Ground-state bootstrap of a double well coupled to three harmonic modes

On the whole of ℝ⁴, with ħ = 1, H = ½(p_x² + p_y² + p_z² + p_w²) + V and
  V = 0.25(x² − 2)² + (y − x)² + 0.5(z − x²/2)² + 0.5(w − z)².
Bound the ground energy E₀ on both sides.

Bounds, including derived ones, are rounded outwards (lower ones down, upper ones up). Widths, growth factors and percentages come from the printed numbers, and keep two significant digits.

Expanded, V = 0.375x⁴ − 0.5x²z − 2xy + y² + z² − zw + 0.5w² + 1. The ground state is invariant under (x, y) → (−x, −y). The partial derivatives of V are
  V_x = 1.5x³ − xz − 2y
  V_y = −2x + 2y
  V_z = −0.5x² + 2z − w
  V_w = −z + w
Stationarity, ⟨[H, O]⟩ = 0, gives
  O = xp_x: ⟨p_x²⟩ = 1.5⟨x⁴⟩ − ⟨x²z⟩ − 2⟨xy⟩
  O = yp_y: ⟨p_y²⟩ = −2⟨xy⟩ + 2⟨y²⟩
  O = zp_z: ⟨p_z²⟩ = −0.5⟨x²z⟩ + 2⟨z²⟩ − ⟨zw⟩
  O = wp_w: ⟨p_w²⟩ = −⟨zw⟩ + ⟨w²⟩
  O = p_z: −0.5⟨x²⟩ + 2⟨z⟩ − ⟨w⟩ = 0
  O = p_w: −⟨z⟩ + ⟨w⟩ = 0
So E₀ = ⟨ε⟩, with ε = 1.125x⁴ − 1.25x²z − 4xy + 2y² + 2z² − 2zw + w² + 1.

Every state has ⟨O†O⟩ ≥ 0, and the ground state also has ⟨O†[H, O]⟩ ≥ 0, as O cannot lower its energy. For O = ∂_x + W, with a polynomial W, these are ⟨P⟩ ≥ 0 and ⟨N⟩ ≥ 0, where
  P = xV_x + W² − W_x, N = ½V_xx − 2WV_x + 0.5|∇W|², and likewise in the other variables.

From below:
  O = ∂_x + 1.1x − 0.92y: P₁ = 1.5x⁴ − x²z + 1.21x² − 4.024xy + 0.8464y² − 1.1
  O = ∂_y − 0.92x + y: P₂ = 0.8464x² − 3.84xy + 3y² − 1
  O = ∂_z + 1.3z − 0.44w − 0.44x²: P₃ = 0.1936x⁴ − 1.644x²z + 0.3872x²w + 3.69z² − 2.144zw + 0.1936w² − 1.3
  O = ∂_w − 0.44z + 0.88w − 0.22x²: P₄ = 0.0484x⁴ + 0.1936x²z − 0.3872x²w + 0.1936z² − 1.7744zw + 1.7744w² − 0.88
  ε − 0.5P₁ − 0.5P₂ − 0.5P₃ − 0.5P₄ = 0.254x⁴ − 0.0248x²z − 1.0282x² − 0.068xy + 0.0768y² + 0.0582z² − 0.0408zw + 0.016w² + 3.14
This equals 2.02 + Σ vᵀGv, where the positive pivots of G's Gaussian elimination show that it is a sum of squares:
  v = (w, z, x², 1), G = [0.016, −0.0204, 0, 0; −0.0204, 0.0582, −0.0124, 0; 0, −0.0124, 0.254, −0.5241; 0, 0, −0.5241, 1.12], pivots ≈ 0.016, 0.032, 0.25, 0.018
  v = (y, x), G = [0.0768, −0.034; −0.034, 0.02], pivots ≈ 0.077, 0.0049
Hence E₀ ≥ 2.02.

Give weight 1 to x and weight 2 to y, z, w and each momentum. Both conditions, for all O up to a total weight, and stationarity, for products of two such O, form a semidefinite program in the moments. Its least and greatest ⟨H⟩ bound E₀, and its duals are checked exactly. The width between the bounds is relative to the zero-point energy, E₀ − min V ≈ 2.85.

constraints | free moments | lower | upper | width | seconds
⟨V⟩ with position moments only | 11 | 0 | none | — | 0.01
weight 2, without ⟨O†[H, O]⟩ ≥ 0 | 8 | 2.15 | none | — | 0.02
weight 2 (10 operators) | 8 | 2.15 | 3.05 | 0.32 | 0.04
weight 3 (18 operators) | 24 | 2.787 | 3.00 | 0.075 | 0.07
weight 4 (54 operators) | 66 | 2.84597 | 2.8508 | 0.0017 | 0.9
weight 5 (90 operators) | 176 | 2.846163 | 2.846201 | 1.3×10⁻⁵ | 10

Trial states give E₀ ≤ 3.20 (Hartree product) and E₀ ≤ 2.846175 (26 oscillator states a variable). The bootstrap's upper bound passes the first at weight 2.

With constraints left out at weight 4, each bound's distance from the opposite end of the best interval, [2.846163, 2.846175], grows by the factor in brackets:

restriction | lower | upper
momenta appear in no product | 2.72 (×620) | 3.03 (×40)
no O above weight 2 mixes variables | 2.801 (×220) | 2.95 (×22)
⟨O†O⟩ only without momenta | 2.44 (×2000) | 2.896 (×11)
⟨O†[H, O]⟩ ≥ 0 only to weight 3, stationarity kept | 2.802 (×220) | 3.00 (×33)
no O of weight 4 acts on x | 2.818 (×140) | 3.00 (×33)

The same constraints bound other means. The further columns are uncertified.

mean of | certified at weight 4 | a loose optimum at weight 2, without ⟨O†[H, O]⟩ ≥ 0 | Hartree product state
z | [0.5379, 0.5436] | 1.02 | 0.67
w | [0.5379, 0.5436] | 1.02 | 0.67
x² | [1.075, 1.088] | 2.03 | 1.35
y² | [1.165, 1.182] | 2.06 | 1.46
z² | [0.8047, 0.8119] | 1.48 | 0.81
w² | [1.0128, 1.0199] | 1.71 | 0.95
xy | [0.878, 0.892] | 1.80 | 1.11
zw | [0.5715, 0.5787] | 1.26 | 0.45
y²w² | [1.352, 1.381] | not fixed | 1.40

O = x + 0.79y + 0.14xz + 0.09xw − 0.11x³ has zero mean, ⟨O[H, O]⟩ ≤ 0.6793 and ⟨O²⟩ ≥ 3.0165, so E₁ − E₀ ≤ 0.226 (diagonalization gives 0.198). The variance of x is at least 1.075, so the dipole sum rule makes its polarizability at least 4 × 1.075² ≥ 4.622. A Gaussian with variances 0.21, 0.35, 0.35 and 0.5, centred at (1.1, 1.1, 0.68, 0.68), gives E₀ ≤ 3.219, above the best upper bound by 13% of the zero-point energy.